Quantum energy of scalar vibrations on the NbO net at T = 1/4

The infinite NbO net has sites A, B and C in each cell (r₁,r₂,r₃). The bonds are A–B, A–B(−1,−1,0), A–C, A–C(−1,0,−1), B–C(0,1,0), B–C(0,0,−1) and their translates, where a bare letter means cell 0. Each site has one displacement u, with mass 2 on A and 1 on B, C and a pinning energy (1/2)u². Bonds have energy ½κ(u − u′)², with κ = 1 on every bond. With ħ and Boltzmann's constant 1, bound W, the excess of the quantum over the classical mean energy per mode.

Bounds are rounded outwards (lower ones down, upper ones up), and the gaps between them come from the printed numbers.

W is the mean of g = T(y coth y − 1), y = 2√x, over the eigenvalues x = ω² of D, the matrix of force constants with each row divided by the mass of its site. As a sum of 2Tx/(x + ν²) over Matsubara frequencies ν, g(x) has derivatives of alternating sign. The absolute entries of D map the site weights (1, 2, 2) to (13/2, 16, 16), at most 8 times as much, so x ≤ 8, and pinning gives x ≥ 1/2.

Site A has four springs to mass 1, so Dᵢᵢ = 5/2 and (D²)ᵢᵢ = (5/2)² + 4×1/2 = 33/4.
Each of the two sites B and C has two springs to mass 2 and two springs to mass 1, so Dᵢᵢ = 5 and (D²)ᵢᵢ = 5² + 2×1/2 + 2×1 = 28.

For k = 0, 1, …, the moments mₖ = ⟨xᵏ⟩ begin 1, 25/6, 257/12, 2965/24, 36433/48, 154975/32, 6083561/192, 27013895/128. The means of (8 − x)xᵏ begin 23/6, 143/12, 1147/24, 3669/16, 118003/96, 1355239/192. Those of (x − 1/2)xᵏ begin 11/3, 58/3, 677/6, 2789/4, 107123/24, 1404659/48, and with both factors 10, 251/6, 2465/12, 26749/24.

A Gauss, Radau or Lobatto rule replaces the spectrum by a few weighted nodes with the same moments up to order K, fixing none, one or both ends of x's range as nodes. The others are the roots of a polynomial that is orthogonal under the weight which vanishes at those ends. The rule integrates a Hermite interpolant of g, whose remainder has one sign, so rules with a node at 1/2 give lower bounds and the others upper bounds.
K = 1: Lobatto gives (23/45) g(1/2) + (22/45) g(8) ≈ 0.0756 + 0.5692, so W ≥ 0.644.
   Gauss gives g(25/6), so W ≤ 0.772.
K = 2: Radau gives (73/315) g(1/2) + (242/315) g(58/11) ≈ 0.034 + 0.690, so W ≥ 0.724.
   Radau gives (529/675) g(143/46) + (146/675) g(8) ≈ 0.496 + 0.252, so W ≤ 0.748.
K = 3: Lobatto gives 0.14912 g(1/2) + 0.71134 g(251/60) + 0.13954 g(8) ≈ 0.02207 + 0.55003 + 0.16246, so W ≥ 0.7345.
   Gauss, from the roots of 146x² − 1235x + 2019, gives 0.51558 g(2.2146) + 0.48442 g(6.2443) ≈ 0.25674 + 0.48420, so W ≤ 0.7410.
K = 4: Radau, from the roots of 1438x² − 13505x + 26957, gives 0.07213 g(1/2) + 0.52622 g(2.8781) + 0.401645 g(6.51344) ≈ 0.01067 + 0.31582 + 0.41215, so W ≥ 0.7386.
   Radau, from the roots of 2966x² − 22285x + 32299, gives 0.431968 g(1.96137) + 0.50037 g(5.552) + 0.067666 g(8) ≈ 0.19673 + 0.46451 + 0.07878, so W ≤ 0.7401.
K = 5: Lobatto, from the roots of 21898x² − 183755x + 318887, gives 0.04542 g(1/2) + 0.46501 g(2.4517) + 0.44297 g(5.9397) + 0.04660 g(8) ≈ 0.00672 + 0.24919 + 0.42911 + 0.05425, so W ≥ 0.73927.
   Gauss, from the roots of 1780x³ − 22936x² + 86805x − 90379, gives 0.334714 g(1.71457) + 0.381569 g(4.32719) + 0.283717 g(6.84363) ≈ 0.13780 + 0.30167 + 0.30020, so W ≤ 0.73967.
K = 6: Radau, from the roots of 21870x³ − 299003x² + 1228060x − 1432867, gives 0.019915 g(1/2) + 0.37486625 g(1.9925576) + 0.35895666 g(4.7349746) + 0.2462617 g(6.944301) ≈ 0.0029469 + 0.1727350 + 0.3009352 + 0.2629267, so W ≥ 0.739543.
   Radau, from the roots of 316780x³ − 3798032x² + 13316015x − 12993873, gives 0.2985399 g(1.632277) + 0.345870 g(3.87926) + 0.3331525 g(6.477957) + 0.0224373 g(8) ≈ 0.118388 + 0.254401 + 0.340711 + 0.026123, so W ≤ 0.739623.

Gaps are relative to the last row's midpoint, W ≈ 0.740, and K = 9 is skipped.
K | W ≥ | W ≤ | gap/W
6 | 0.739543 | 0.739623 | 0.011%
7 | 0.739577 | 0.739601 | 0.0032%
8 | 0.7395896 | 0.7395961 | 0.00088%
10 | 0.73959296 | 0.73959350 | 7.3×10⁻⁵%
These rules and 16 exact moments took 0.1 s. The Wigner–Kirkwood series begins 25/18 − 257/135 + 2372/567 − 145732/14175 ≈ −6.612, with growing terms. Over a range of T, K = 8 gives:
T | W ≥ | W ≤
1 | 0.321021 | 0.321022
1/2 | 0.538135 | 0.538136
1/4 | 0.739589 | 0.739597
1/8 | 0.861894 | 0.861951
1/16 | 0.924364 | 0.924434

Taking diagonal elements on B alone, with moments 1, 5, 28, 335/2, 4183/4, 53805/8, …, bounds its kinetic energy per coordinate: 0.54929492 ≤ ⟨p²/2m⟩ ≤ 0.54929513, where classically it is 1/8.